A particle in a convex quadrilateral

The vertices are A(0, 0), B(3, 0), C(4, 3) and D(0, 3). Bound the lowest eigenvalue λ of the continuum −∇² with hard walls.

Bounds are rounded outwards (lower ones down, upper ones up), and mean energies are rounded up. Gaps come from the printed bounds.

Each side has a linear function d that vanishes on it, and a point's distance from it is d/|∇d|.

side | function | length | value at (3/2, 3/2) | length/distance
AB | d₁ = y | 3 | 3/2 | 2
BC | d₂ = y + 9 − 3x | √10 | 6 | 5/3
CD | d₃ = 3 − y | 4 | 3/2 | 8/3
DA | d₄ = x | 3 | 3/2 | 2

The area is S = 10.5, the perimeter P = 13.1623, and the last column adds up to Q = 8.3333. As d₁ + d₃ = 3, the inradius is R ≤ 3/(1 + 1) ≤ 1.500. With j = 2.4048255… the first zero of J₀, the classical inequalities for convex regions give:

name | inequality | bound
Hersch | λ ≥ (π/2R)² | 1.096
Makai | λ ≥ (πP/4S)² | 0.9693
Faber–Krahn | λ ≥ πj²/S | 1.730
Pólya–Szegő | λ ≤ j²Q/2S | 2.295
Pólya | λ ≤ (πP/2S)² | 3.878

Next, |∇ψ|² = (∂yψ)² + (∂xψ)². The longest chords in these directions are 3×(0, 1) (between D and A) and 4×(1, 0) (between D and C). On a chord t×v, the squared derivative along v costs at least π²/t², so λ ≥ π²(1/9 + 1/16) ≥ 1.713.

Barta's bound is the infimum of −∇²φ/φ for a positive φ. With φ = d₁^0.7 d₂^0.8 d₃ d₄ that ratio is

0.21/d₁² + 1.6/d₂² − 1.12/(d₁d₂) + 1.4/(d₁d₃) + 1.6/(d₂d₃) + 4.8/(d₂d₄).

Exact Bernstein coefficients on 16 triangles show it to be at least 1.34. At (1.5, 1.5), where d = (1.5, 6, 1.5, 1.5), it is 1.347. This bound is below Faber–Krahn's.

Crouzeix–Raviart elements prove λ₂ ≥ 4.29, so Temple's bound is mean − variance/(4.29 − mean). The trial states are d₁d₂d₃d₄ times a polynomial. The mean energy and variance below belong to the polynomial that is best for Temple, and Rayleigh's upper bound has its own.

degree | terms | mean | variance | Temple | Rayleigh | gap/Rayleigh | time
0 | 1 | 2.013 | 0.937 | 1.601 | 2.013 | 20% | 7 ms
1 | 3 | 1.963 | 0.375 | 1.801 | 1.957 | 8.0% | 9 ms
2 | 6 | 1.9291 | 0.0410 | 1.911 | 1.928 | 0.88% | 10 ms
4 | 15 | 1.9378 | 0.0410 | 1.9203 | 1.9264 | 0.32% | 20 ms
6 | 28 | 1.93801 | 0.0356 | 1.9228 | 1.9262 | 0.18% | 30 ms
8 | 45 | 1.93103 | 0.0165 | 1.9240 | 1.9262 | 0.11% | 50 ms

Lehmann–Goerisch with 291 quintic finite-element functions gives 1.926159 ≤ λ ≤ 1.926160. At B, with 108.4°, ψ grows as r^1.66, but these polynomials as r².